A renormalized lower bound for a spin-½ chain with XXZ, YY and Z terms

Each site n ∈ ℤ has a spin ½, with Pauli matrices Xₙ, Yₙ, Zₙ, and

H = Σₙ [−XₙXₙ₊₁Zₙ₊₂ − 0.5 YₙYₙ₊₁ − Zₙ].

Bound the ground-state energy per site, e, by consistent marginals that a matrix-product tensor compresses.

Bounds are rounded outwards (lower ones down, upper ones up). Gaps come from the printed numbers.

Take the matrix-product state with A(↑) = [[10, 2], [−2, 5]] and A(↓) = [[−4, 4], [−4, 0]]. On the entries 11, 12, 22 of a symmetric M, its transfer map M → ΣAMAᵀ is [[116, 8, 20], [−4, 30, 10], [20, −20, 25]], with leading eigenvalue 120.13. Contracting with the left and right fixed points [[0.823, 0.017], [0.017, 0.177]] and [[0.823, −0.017], [−0.017, 0.177]] (shown rounded) gives ⟨XₙXₙ₊₁Zₙ₊₂⟩ = 0.35856, ⟨YₙYₙ₊₁⟩ = 0.36832 and ⟨Zₙ⟩ = 0.61457, so e ≤ −1.1572. Bond dimension χ = 48 gives e ≤ −1.1887. The best product state found has −1.0887, which puts the correlation energy at about 0.1000. Gaps to −1.1887, in brackets below, are fractions of that.

Minimizing the energy over density matrices of a window whose left and right marginals agree gives e ≥ −1.620 on 3 sites (431%), −1.282 on 4 (93%), −1.237 on 5 (48%), −1.208 on 6 (19%), −1.204 on 7 (15%) and −1.203 on 8 (14%), the last in 17 s.

Beyond six sites, keep only ω = (1⊗W⊗1)ρ(1⊗W⊗1)ᵀ, of side 4χ², where W sends the inner spins to the product of their matrices: ↑↑ → [[96, 30], [−30, 21]], ↑↓ → [[−48, 40], [−12, −8]], ↓↑ → [[−48, 12], [−40, −8]], ↓↓ → [[0, −16], [16, −16]], and so on. If R and L multiply in one more spin's matrix on the right and on the left, the next length's ω′ ⪰ 0 has tr_right ω′ = (1⊗R)ω(1⊗R)ᵀ and tr_left ω′ = (L⊗1)ω(L⊗1)ᵀ. The state is also averaged over the rotation by π about z, which the six-site ρ must respect. The true state meets all these conditions whatever the tensor, so each entry below is a lower bound on e. A column ends when it stalls, closes the gap or grows costly.

sites | side of ρ | the tensor above | a χ = 3 tensor with energy −1.175 | a χ = 4 tensor with energy −1.1861
8 | 256 | −1.204 (15%), 0.1 s | −1.204 (15%), 0.5 s | −1.203 (14%), 3 s
12 | 4096 | −1.201 (12%), 0.2 s | −1.1959 (7.2%), 1 s | −1.1947 (6.0%), 12 s
16 | 65536 | −1.200 (11%), 0.4 s | −1.1946 (5.9%), 2 s | −1.1929 (4.2%), 28 s
24 | 2²⁴ | −1.200 (11%), 0.7 s | −1.1943 (5.6%), 4 s | −1.1921 (3.4%), 48 s
32 | 2³² | not run | −1.1943 (5.6%), 5 s | not run

Compression leaves a gap of 0.0034 at best in this table, 4.2 times smaller than the 0.0143 of eight full sites. A random χ = 2 tensor gives −1.207 (18%) on 12 sites. Altogether −1.1921 ≤ e ≤ −1.1887. The lower bound comes from the table's entry for 24 sites and χ = 4, and the upper from the state with χ = 48, by separate certificates that are not printed.

uncertified mean | optimum on 24 sites, χ = 4 | a trial state of large χ
XₙXₙ₊₁Zₙ₊₂ | 0.4203 | 0.4168
YₙYₙ₊₁ | 0.4410 | 0.4266
Zₙ | 0.5512 | 0.5587